Density-matrix bounds for the propargyl radical (H₂CCCH) as the C1–C2 bond stretches, (9e, 9o)

The model geometry is planar C2v, with these bond lengths in Å: C1–C2 1.37; C2–C3 1.23; C1–H1, C1–H2 1.09; C3–H3 1.07. Angles: C1–C2–C3 180°, C2–C3–H3 180°, H1–C1–C2 121°. From there C1–C2 is set to r = 1.2, 1.37, 1.6, 2, 2.3, 2.7 and 3.4 Å, the pieces moving rigidly. At each point H is the Coulomb Hamiltonian of 9 electrons in the 9 natural orbitals of a ²B₁ CASSCF/def2-SVP solution, with 6 inner orbitals (5 a₁, 1 b₂) kept full. This finite model is defined by its integrals in double precision, and its lower bounds say nothing about the continuum.

Orbitals at 1.37 Å (C2v labels; main atomic weights):
1 (a₁): σ(C–C); C2 2s 44%, C1 2p 25%
2 (a₁): σ(C–C); C2 2p 53%, C3 2p 17%
3 (b₂): in-plane π(C2–C3); C3 2p 51%, C2 2p 48%
4 (b₁): π(C–C); C2 2p 50%, C3 2p 35%
5 (b₁): nonbonding π; C1 2p 70%, C3 2p 29%
6 (b₁): π*(C–C); C2 2p 50%, C3 2p 36%
7 (b₂): in-plane π*(C2–C3); C2 2p 49%, C3 2p 48%
8 (a₁): σ*(C–C); C2 2s 51%, C3 2s 19%
9 (a₁): σ*(C–C); C2 2p 41%, C3 2s 20%, C1 2p 16%

E(r) is H's lowest doublet eigenvalue, in millihartree (mEh) from −115.144 hartree. The correlation energy will mean its depth below Φ, the high-spin determinant of these orbitals with most weight in that state. How do the lower bounds hold up along this path, and what do they prove about its shape?

Energy bounds are rounded outwards (lower ones down, upper ones up). The gaps and percentages that follow come from the printed numbers.

⟨H⟩ is linear in the one- and two-electron density matrices (the moments), so its minimum under conditions that every state obeys is a lower bound, here certified in interval arithmetic. The minimizing moments are called the optimum. With annihilators a, occupations n = a†a and their total N, ⟨B†B⟩ ≥ 0 for any linear combination B of monomials aa (D), a†a† (Q) or a†a (G). For aaa (T1) or a†aa (T2), the three-electron terms cancel in ⟨B†B + BB†⟩ ≥ 0. With S_z = S = 1/2, the sum rules are ⟨X(N↑ − 5)⟩ = ⟨X(N↓ − 4)⟩ = ⟨XS₊⟩ = 0 for X = 1 or a†a.

Full CI gives the trial state Ψ (²B₁), which is numerically exact, so the gaps below are the lower bounds' own slack.
r | natural occupations | weight of Φ | correlation energy | E ≤
1.2 Å | 1.99 1.98 1.94 1.94 1.00 0.06 0.06 0.02 0.01 | 0.91 | 126 | −88.169
1.37 Å | 1.98 1.98 1.94 1.93 1.00 0.07 0.06 0.02 0.01 | 0.91 | 136 | −136.695
1.6 Å | 1.98 1.97 1.93 1.93 1.00 0.07 0.07 0.03 0.02 | 0.90 | 140 | −121.983
2 Å | 1.98 1.93 1.93 1.91 1.00 0.09 0.07 0.07 0.02 | 0.87 | 156 | −45.417
2.3 Å | 1.98 1.93 1.93 1.81 1.00 0.20 0.07 0.07 0.02 | 0.82 | 177 | 4.312
2.7 Å | 1.98 1.92 1.92 1.56 1.00 0.44 0.08 0.08 0.02 | 0.66 | 221 | 43.314
3.4 Å | 1.98 1.92 1.92 1.19 1.00 0.81 0.08 0.08 0.02 | 0.44 | 309 | 61.524
At 3.4 Å, Φ is a poor reference. It may lie well above the Hartree–Fock determinant, which would make the relative gaps there look smaller.

Lower bounds, with each gap as a share of the correlation energy:
r | DQ | DQG | DQG+T1 | DQG+T1+T2
1.2 Å | −682 (471%) | −107.18 (15%) | −95.46 (5.8%) | −88.917 (0.59%)
1.37 Å | −841 (518%) | −156.8 (15%) | −144.66 (5.9%) | −137.679 (0.72%)
1.6 Å | −1008 (633%) | −142.3 (15%) | −130.42 (6.0%) | −123.141 (0.83%)
2 Å | −1212 (748%) | −66.8 (14%) | −54.73 (6.0%) | −46.778 (0.87%)
2.3 Å | −1292 (732%) | −19.8 (14%) | −5.92 (5.8%) | 2.784 (0.86%)
2.7 Å | −1351 (631%) | 15.6 (13%) | 32.07 (5.1%) | 41.591 (0.78%)
3.4 Å | −1411 (477%) | 33.2 (9.2%) | 50.05 (3.7%) | 59.796 (0.56%)
mean seconds | 0.7 | 1.1 | 2.3 | 20

Next is the DQG optimum, uncertified. An eigenvalue is the least value of a condition's mean square over B with coefficients of norm 1 (– if above −10⁻⁵). At 3.4 Å another doublet is so close that the optimum may resemble a mixture of states.
r | DQG gap | largest difference from Ψ's occupations | T1 eigenvalue | T2 eigenvalue | gap closed by T1
1.2 Å | 19.011 | 0.016 | −0.0074 | −0.015 | 62%
1.37 Å | 20.105 | 0.016 | −0.0087 | −0.014 | 60%
1.6 Å | 20.317 | 0.016 | −0.011 | −0.014 | 58%
2 Å | 21.383 | 0.022 | −0.014 | −0.019 | 56%
2.3 Å | 24.112 | 0.055 | −0.021 | −0.031 | 58%
2.7 Å | 27.714 | 0.069 | −0.030 | −0.043 | 59%
3.4 Å | 28.324 | 0.081 | −0.028 | −0.032 | 59%

At 1.37 Å, Ψ has the leading weights |222210000⟩ 0.905, |222111000⟩ 0.021, |220210200⟩ 0.016 (digits are occupations of that point's natural orbitals, in order). The DQG optimum violates T1, for example on orbitals 2 [σ(C–C)] and 8, 9 [σ*(C–C)]. For B = a₉↓a₈↓a₂↓ (braces are anticommutators), {B†, B} = n₂↓n₈↓n₉↓ + (1−n₂↓)(1−n₈↓)(1−n₉↓) = 1 − n₂↓ − n₈↓ − n₉↓ + n₂↓n₈↓ + n₂↓n₉↓ + n₈↓n₉↓ has the mean 0.001 in Ψ, but −0.003 in that optimum. Alone, this inequality gives E ≥ −156.57, closing 1.1% of the gap.

That optimum also violates T2, for example on orbitals 1 [σ(C–C)], 5 [nonbonding π] and 6 [π*(C–C)]. Take B₁ = a†₆↓a₅↑a₁↓ and B₂ = a†₁↑a₆↑a₅↑.
rounded mean of | Ψ | DQG
{B₁†, B₁} = n₁↓n₅↑(1−n₆↓) + (1−n₁↓)(1−n₅↑)n₆↓ = n₆↓ + n₁↓n₅↑ − n₁↓n₆↓ − n₅↑n₆↓ | 0.9499 | 0.9471
{B₂†, B₂} = (1−n₁↑)n₅↑n₆↑ + n₁↑(1−n₅↑)(1−n₆↑) | 0.0034 | −0.0004
{B₁†, B₂} = −[n₅↑ + (1−n₅↑)]a†₁↑a†₁↓a₆↓a₆↑ = −a†₁↑a†₁↓a₆↓a₆↑ | 0.0161 | 0.0434
The last column's −0.0004 for B₂ is already impossible, and the cross term makes it worse. For B = B₁ − 13B₂, ⟨B†B + BB†⟩ = 0.9471 − 169×0.0004 − 26×0.0434 = −0.2489, against 1.1059 in Ψ. Alone, this 2×2 block gains next to nothing.

At 3.4 Å, where the DQG gap is largest in mEh, Ψ has the leading weights |222210000⟩ 0.437, |222012000⟩ 0.258, |222111000⟩ 0.201. The DQG optimum violates T1, for example on orbitals 2 [in-plane π(C2–C3)] and 8 [in-plane π*(C2–C3)]. For B = a₈↓a₂↓a₂↑, {B†, B} = n₂↑n₂↓n₈↓ + (1−n₂↑)(1−n₂↓)(1−n₈↓) = 1 − n₂↑ − n₂↓ − n₈↓ + n₂↑n₂↓ + n₂↑n₈↓ + n₂↓n₈↓ has the mean 0.001 in Ψ, but −0.014 in that optimum. Alone, this inequality gives E ≥ 33.4, closing 0.7% of the gap.

That optimum also violates T2, for example on orbitals 2 [in-plane π(C2–C3)], 7 [π*(C2–C3)] and 8 [in-plane π*(C2–C3)]. For B = a†₇↑a₈↑a₂↑, {B†, B} = n₂↑(1−n₇↑)n₈↑ + (1−n₂↑)n₇↑(1−n₈↑) = n₇↑ − n₂↑n₇↑ + n₂↑n₈↑ − n₇↑n₈↑ has the mean 0.008 in Ψ, but −0.009 in that optimum. Alone, this inequality gains next to nothing.

One point's lower bound and another's upper bound enclose E(3.4 Å) − E(1.37 Å), which the trial energies put at 198.219.
conditions | at least | at most | width over that
DQG | 33.2 − (−136.695) = 169.895 | 61.524 − (−156.8) = 218.324 | 24%
DQG+T1 | 50.05 − (−136.695) = 186.745 | 61.524 − (−144.66) = 206.184 | 9.8%
DQG+T1+T2 | 59.796 − (−136.695) = 196.491 | 61.524 − (−137.679) = 199.203 | 1.4%
DQG+T1 proves that 1.37 Å is the lowest of these points in this orbital space, whereas DQG cannot rule out 1.6 Å.